Temple and Lehmann bounds for the Hellmann pseudopotential in the p wave

In the continuum in three dimensions, H = −½∇² + V(r) in atomic units, with V(r) = −1/r + 5e^(−r)/r. Bound the lowest level E with ℓ = 1, using N-term polynomials in r times r² e^(−0.3r) or in r² times r² e^(−0.025r²) as reduced radial functions. Errors are relative to the binding energy.

Bounds are rounded outwards (lower ones down, upper ones up), and Temple's parameter ρ is rounded down. Errors and the gap come from the printed numbers.

Temple's bound, E ≥ ⟨H⟩ − σ²/(ρ − ⟨H⟩) with σ² = ⟨H²⟩ − ⟨H⟩², follows from (H − E)(H − ρ) ≥ 0. It needs a ρ above ⟨H⟩ and no higher than the rest of this sector's spectrum. Interval arithmetic shows V ≥ −0.00049 − 0.995/r. That Coulomb potential, a constant plus ½[−b/r] with b = 1.99, adds ½[−b²/(2n + 4)²] to that constant for n nodes. It therefore has its second level at −0.00049 + ½[−(1.99/6)²] ≈ −0.05549, so take ρ = −0.056. For reference, node counting gives −0.0954068 < E < −0.0954067. The tables give the N-term Ritz upper bound, that state's variance and Temple bound, and Lehmann's lower bound. Brackets give errors from the middle of the node count's interval.

For u = r² e^(−0.3r), Hu/u = −0.4/r − 0.045 + 5e^(−r)/r. ⟨1/r⟩ = 3/20 = 0.15 and ⟨e^(−r)/r⟩ = 243/81920 ≈ 0.00296631, so ⟨H⟩ ≈ −0.0901685. The square is 0.16/r² + 0.036/r + 0.002025 − 4e^(−r)/r² − 0.45e^(−r)/r + 25e^(−2r)/r², so ⟨H²⟩ ≈ 0.004800 + 0.005400 + 0.002025 − 0.006328 − 0.001335 + 0.009217 ≈ 0.013779 and σ² ≈ 0.005649. Temple subtracts 0.005649/0.03417 ≈ 0.1653.
With u normalized and ru added, the matrices of 1, H and H² are S ≈ [[1, 8.33333], [8.33333, 83.3333]], H ≈ [[−0.0901685, −0.737921], [−0.737921, −6.46746]] and G ≈ [[0.0137792, 0.066937], [0.066937, 0.552941]]. From the unrounded entries, Ritz's equation is λ² + 0.121163λ + 0.00278161 ≈ 0. Lehmann's bound, the best Temple bound in the span, is the root below ρ of det(G − ρH − λ(H − ρS)), here λ² − 0.692450λ − 0.0837663 ≈ 0.
N | Ritz | its σ² | its Temple bound | Lehmann
1 | −0.0901 (5.6%) | 0.00565 | −0.256 (168%) | −0.256 (168%)
2 | −0.0903 (5.4%) | 0.00722 | −0.301 (215%) | −0.1051 (10%)
3 | −0.0925 (3.0%) | 0.003098 | −0.1774 (86%) | −0.1024 (7.3%)
4 | −0.09432 (1.1%) | 0.000919 | −0.1184 (24%) | −0.0994 (4.2%)
6 | −0.095336 (0.074%) | 0.0000720 | −0.0972 (1.9%) | −0.0970 (1.7%)
8 | −0.095387 (0.021%) | 0.000155 | −0.0994 (4.2%) | −0.0968 (1.5%)
At N = 8 (50 ms), the Ritz state's innermost 1% of probability carries 98% of σ², and its outermost 1% carries under 1%. The node count's ρ = −0.046 would take Lehmann's bound to −0.09557 (0.17%).

For u = r² e^(−0.025r²), Hu/u = −1/r + 0.125 − 0.00125r² + 5e^(−r)/r. ⟨1/r⟩ = 2√5/(15√π) ≈ 0.16820883, ⟨r²⟩ = 50 and ⟨e^(−r)/r⟩ ≈ 0.0025057332, so ⟨H⟩ ≈ −0.0931802. The square is 1/r² − 0.25/r + 0.015625 + 0.0025r − 0.0003125r² + 0.0000015625r⁴ − 10e^(−r)/r² + 1.25e^(−r)/r − 0.0125r e^(−r) + 25e^(−2r)/r², so ⟨H²⟩ ≈ 0.03333333 − 0.04205221 + 0.01562500 + 0.01682088 − 0.01562500 + 0.00546875 − 0.01081891 + 0.00313217 − 0.00032794 + 0.00458875 ≈ 0.0101448 and σ² ≈ 0.0014623. Temple subtracts 0.0014623/0.037180 ≈ 0.03933.
Adding r²u gives S ≈ [[1, 50], [50, 3500]], H ≈ [[−0.0931802, −4.72218], [−4.72218, −257.461]] and G ≈ [[0.0101448, 0.464483], [0.464483, 25.3682]]. From the unrounded entries, Ritz's equation is λ² + 0.111374λ + 0.00169134 ≈ 0. Lehmann's is λ² + 0.0419179λ − 0.00988431 ≈ 0.
N | Ritz | its σ² | its Temple bound | Lehmann
1 | −0.0931 (2.4%) | 0.001462 | −0.1326 (39%) | −0.1326 (39%)
2 | −0.0932 (2.3%) | 0.001376 | −0.1302 (36%) | −0.1226 (29%)
3 | −0.09474 (0.70%) | 0.001525 | −0.1342 (41%) | −0.1191 (25%)
4 | −0.09481 (0.63%) | 0.00142 | −0.1314 (38%) | −0.1124 (18%)
6 | −0.09490 (0.53%) | 0.00133 | −0.1291 (35%) | −0.1088 (14%)
8 | −0.09499 (0.44%) | 0.00115 | −0.1245 (30%) | −0.1069 (12%)
At N = 8 (1.9 s), the Ritz state's innermost 1% of probability carries 90% of σ², and its outermost 1% carries under 1%.

With ρ = −0.056, the tables give at best −0.0968 ≤ E ≤ −0.095387, a gap of 1.5%.